Two-dimensional He⁺ at 0.15 bohr from a hard wall, in an electric field of 30: a lower bound from the local energy, built term by term

An electron moves in the xz plane at distance r from a nucleus of charge 2 fixed at the origin. An electric field of 30 is parallel to z. A hard wall confines it to z ≥ −0.15. E is the ground-state energy. In atomic units
  H = −∇²/2 + V, with V = 30z − 2/r.
A large variational calculation gives E ≈ 3.9921 (computed). The task is to prove a lower bound without a basis set.

The configurations are |z| ≤ r with z ≥ −0.15. The lowest state is unique and has no nodes, so it is a function of r and z. With Δ = ∇²,
  |∇r|² = 1, |∇z|² = 1, ∇r·∇z = z/r, Δr = 1/r, Δz = 0.

The local energy of φ = exp(−S) is
  W = Hφ/φ = V + ΔS/2 − |∇S|²/2.
For any state ψ of this form, integration by parts gives ⟨ψ|H − W|ψ⟩ = ∫|∇ψ − ψ∇φ/φ|²/2 ≥ 0, so E ≥ inf W (Barta's inequality). Here S must be finite inside the region. It may have cusps, but no kink across a line, which would add a delta function to W. W is concave in the coefficients of S, so optimizing them is a convex problem with one constraint for each configuration, and only a few constraints are active. Adding a multiple of f to S changes W at the rate Δf/2 − ∇S·∇f. It can raise the best bound by at most its coefficient times the sum of these rates, weighted by the active constraints' Lagrange multipliers. Limits are for ε → 0⁺. Where W diverges, the constraint is that its leading coefficient is not negative, and the rates are those of that coefficient. The rates use the printed coefficients. Multipliers and optimized values are only computed. The multipliers add up to 1, apart from those where W diverges, and negligible ones are left out. “Proved” means that W ≥ the bound, with its denominators cleared, was verified rigorously for all configurations by Bernstein subdivision. Proved bounds are rounded down, and the gaps and their percentages come from the bounds and E as printed.

Start with S = αr + βz + γ ln(0.15 + z), for which
  W = (α − 4)/(2r) − α²/2 + 30z − γ/(2(0.15 + z)²) − (β + γ/(0.15 + z))²/2 − αz(β + γ/(0.15 + z))/r.
With γ = −0.5, β = 1.8 and α = 4.2, E ≥ −2.2 is proved, which leaves a gap of 6.2 to the computed E.
At the optimum, the active constraints are:
  (1) r = 0.23, z = 0.23 (along +z): multiplier 0.61
  (2) r = 0.044, z = −0.044 (along −z): multiplier 0.39
Constraint (1) lies on r = z, where
  W = (α − 4)/(2z) + 30z − γ/(2(0.15 + z)²) − (α + β + γ/(0.15 + z))²/2.

Each new term comes from a scan of simple ones, with constants sized from the variational wave function. Every candidate in turn is added, with all the coefficients roughly optimized, and one is picked by how much of the gap it closes, with a penalty for a long Δf. The other candidates shown are sampled afterwards, favouring those that gain, but leaving out any that beat it or nearly tie. Pairs of the candidates shown are tried too, though some may be skipped. A pair is kept only if it looks clearly better than those tried that include the term picked and have no tiny coefficient. The search also tries dropping a term that it added earlier, or changing any constant in it. These tries are reported only when they are adopted.

Round 1. About 45 candidates are tried for a term δf, including these:
  f = ln(0.1 + z²), Δf = 2/(0.1 + z²) − 4z²/(0.1 + z²)².
  f = ln(0.1 + r + z), Δf = 1/(r(0.1 + r + z)) − 2/(0.1 + r + z)² − 2z/(r(0.1 + r + z)²).
  f = ln(0.03 + r²), Δf = 4/(0.03 + r²) − 4r²/(0.03 + r²)².
  f = z²/(0.1 + r)², Δf = 2/(0.1 + r)² − 10z²/(r(0.1 + r)³) + 6z²/(0.1 + r)⁴.
  f = ln(0.1 + r²), Δf = 40/(1 + 10r²)².
With all the coefficients optimized again:
  f | rates at (1), (2) | weighted sum | best δ | bound
  ln(0.1 + z²) | −12, 3.3 | −6.0 | −0.39 | −0.4
  ln(0.1 + r + z) | −19, 110 | 31 | 0.14 | 0.7
  ln(0.03 + r²) | −17, 39 | 4.8 | 0.083 | −1.6
  z²/(0.1 + r)² | −15, −33 | −22 | −0.14 | −0.5
  ln(0.1 + r²) | −5.5, 13 | 1.7 | 0.077 | −1.9
Keep ln(0.1 + r + z), so that S = αr + βz + γ ln(0.15 + z) + δ ln(0.1 + r + z).
With δ = 0.14, γ = −0.9, β = 2.43 and α = 3.1, E ≥ 0.6 is proved, which leaves a gap of 3.4.
At the optimum, the active constraints are:
  (1) r = 0.14, z = 0.14 (along +z): multiplier 0.73
  (2) r = 0.066, z = −0.066 (along −z): multiplier 0.22
  (3) r = 0.04, z = 0.04 (along +z): multiplier 0.05
Constraint (2) lies on r = −z, where
  W = −(α + 10δ − 4)/(2z) + 30z − γ/(2(0.15 + z)²) − (α − β − γ/(0.15 + z))²/2.

Round 2. About 45 candidates are tried for a term ηf, including these:
  f = ln(0.1 + r − z), Δf = 1/(r(0.1 + r − z)) − 2/(0.1 + r − z)² + 2z/(r(0.1 + r − z)²).
  f = ln(1 + r + z), Δf = 1/(r(1 + r + z)) − 2/(1 + r + z)² − 2z/(r(1 + r + z)²).
  f = ln(0.25 + z), Δf = −1/(0.25 + z)².
  f = r²/(0.1 + r), Δf = 4/(0.1 + r) − 5r/(0.1 + r)² + 2r²/(0.1 + r)³.
  f = 1/(0.1 + r − z), Δf = −1/(r(0.1 + r − z)²) + 4/(0.1 + r − z)³ − 4z/(r(0.1 + r − z)³).
  f = z²/(0.03 + r²), Δf = 2/(0.03 + r²) − 12z²/(0.03 + r²)² + 8r²z²/(0.03 + r²)³.
With all the coefficients optimized again:
  f | rates at (1), (2), (3) | weighted sum | best η | bound
  ln(0.1 + r − z) | 35.7, −103, 125 | 9.7 | 0.033 | 1.0
  ln(1 + r + z) | −3.4, 7.6, 5.5 | −0.54 | −0.93 | 1.2
  ln(0.25 + z) | −11.4, 47.1, −14.0 | 1.3 | 0.58 | 1.2
  r²/(0.1 + r) | 1.1, −0.24, 8.6 | 1.2 | 1.2 | 1.8
  1/(0.1 + r − z) | −360, 600, −1300 | −200 | −0.0018 | 1.0
  z²/(0.03 + r²) | −26, −29, 17 | −25 | −0.10 | 1.9
Keep z²/(0.03 + r²), so that S = αr + βz + γ ln(0.15 + z) + δ ln(0.1 + r + z) + ηz²/(0.03 + r²).
With η = −0.1, δ = 0.13, γ = −1, β = 2.97 and α = 3.25, E ≥ 1.8 is proved, which leaves a gap of 2.2.
At the optimum, the active constraints are:
  (1) r = 0.307, z = 0.242 (at 38° to +z): multiplier 0.57
  (2) r = 0.05, z = 0.02 (at 66° to +z): multiplier 0.3
  (3) r = 0.073, z = −0.073 (along −z): multiplier 0.13

Round 3. About 45 candidates are tried for a term ζf, including these:
  f = r², Δf = 4. It makes ε²W → −2ζ² at r = 1/ε, z = 0, so ζ = 0.
  f = z/(0.03 + r²), Δf = 8r²z/(0.03 + r²)³ − 8z/(0.03 + r²)².
  f = ln(0.03 + r²).
  f = z²/(0.1 + r²), Δf = 2/(0.1 + r²) − 12z²/(0.1 + r²)² + 8r²z²/(0.1 + r²)³.
  f = rz, Δf = 3z/r. It makes ε²W → −ζ²/2 at r = 1/ε, z = 0, so ζ = 0.
With all the coefficients optimized again:
  f | rates at (1), (2), (3) | weighted sum | best ζ | bound
  z/(0.03 + r²) | −3.2, −44, 450 | 43 | 0.012 | 2.21
  ln(0.03 + r²) | −15, 47, −5.3 | 4.9 | 0.038 | 2.00
  z²/(0.1 + r²) | −5.3, 9.8, −10 | −1.4 | −0.13 | 2.00
Keep z/(0.03 + r²), so that S = αr + βz + γ ln(0.15 + z) + δ ln(0.1 + r + z) + ηz²/(0.03 + r²) + ζz/(0.03 + r²).
With ζ = 0.01, η = −0.11, δ = 0.09, γ = −0.99, β = 2.86 and α = 3.45, E ≥ 2.16 is proved, which leaves a gap of 1.8.
At the optimum, the active constraints are:
  (1) r = 0.34, z = 0.22 (at 50° to +z): multiplier 0.51
  (2) r = 0.071, z = 0.055 (at 39° to +z): multiplier 0.35
  (3) r = 0.048, z = −0.048 (along −z): multiplier 0.11
  (4) r = 0.1, z = −0.1 (along −z): multiplier 0.03

Round 4. About 40 candidates are tried for a term κf, including these:
  f = z/(0.3 + r²), Δf = 8r²z/(0.3 + r²)³ − 8z/(0.3 + r²)².
  f = z³/(0.2 + r)³, Δf = 6z/(0.2 + r)³ − 21z³/(r(0.2 + r)⁴) + 12z³/(0.2 + r)⁵.
  f = z²/r, Δf = 2/r − 3z²/r³.
  f = z/(0.1 + r²), Δf = 8r²z/(0.1 + r²)³ − 8z/(0.1 + r²)².
  f = r² − z², Δf = 2. It makes ε²W → −2κ² at r = 1/ε, z = 0, so κ = 0.
With all the coefficients optimized again:
  f | rates at (1), (2), (3), (4) | weighted sum | best κ | bound
  z/(0.3 + r²) | −6.33, −6.47, 33.8, 63.9 | 0.14 | no gain (meaning under about 1% of what is left to gain)
  z³/(0.2 + r)³ | 0.86, 4.0, −0.20, 14 | 2.2 | 0.22 | 2.58
  z²/r | −0.51, 0.88, −20, −25 | −2.9 | −0.042 | 2.31
  z/(0.1 + r²) | −8.1, −30, 110, 180 | 2.9 | 0.023 | 2.24
Keep z³/(0.2 + r)³, so that S = αr + βz + γ ln(0.15 + z) + δ ln(0.1 + r + z) + ηz²/(0.03 + r²) + ζz/(0.03 + r²) + κz³/(0.2 + r)³.
With κ = 0.2, ζ = 0.018, η = −0.15, δ = 0.084, γ = −0.98, β = 2.52 and α = 3.7, E ≥ 2.51 is proved, which leaves a gap of 1.5.

In all, S = 3.7r + 2.52z − 0.98 ln(0.15 + z) + 0.084 ln(0.1 + r + z) − 0.15z²/(0.03 + r²) + 0.018z/(0.03 + r²) + 0.2z³/(0.2 + r)³
gives E ≥ 2.51. The gap is 24% of the first one. Optimized, all the terms give 2.58, and leaving out one that was added earlier would give:
  without ln(0.1 + r + z): 1.4
  without z²/(0.03 + r²): 1.0
  without z/(0.03 + r²): 1.9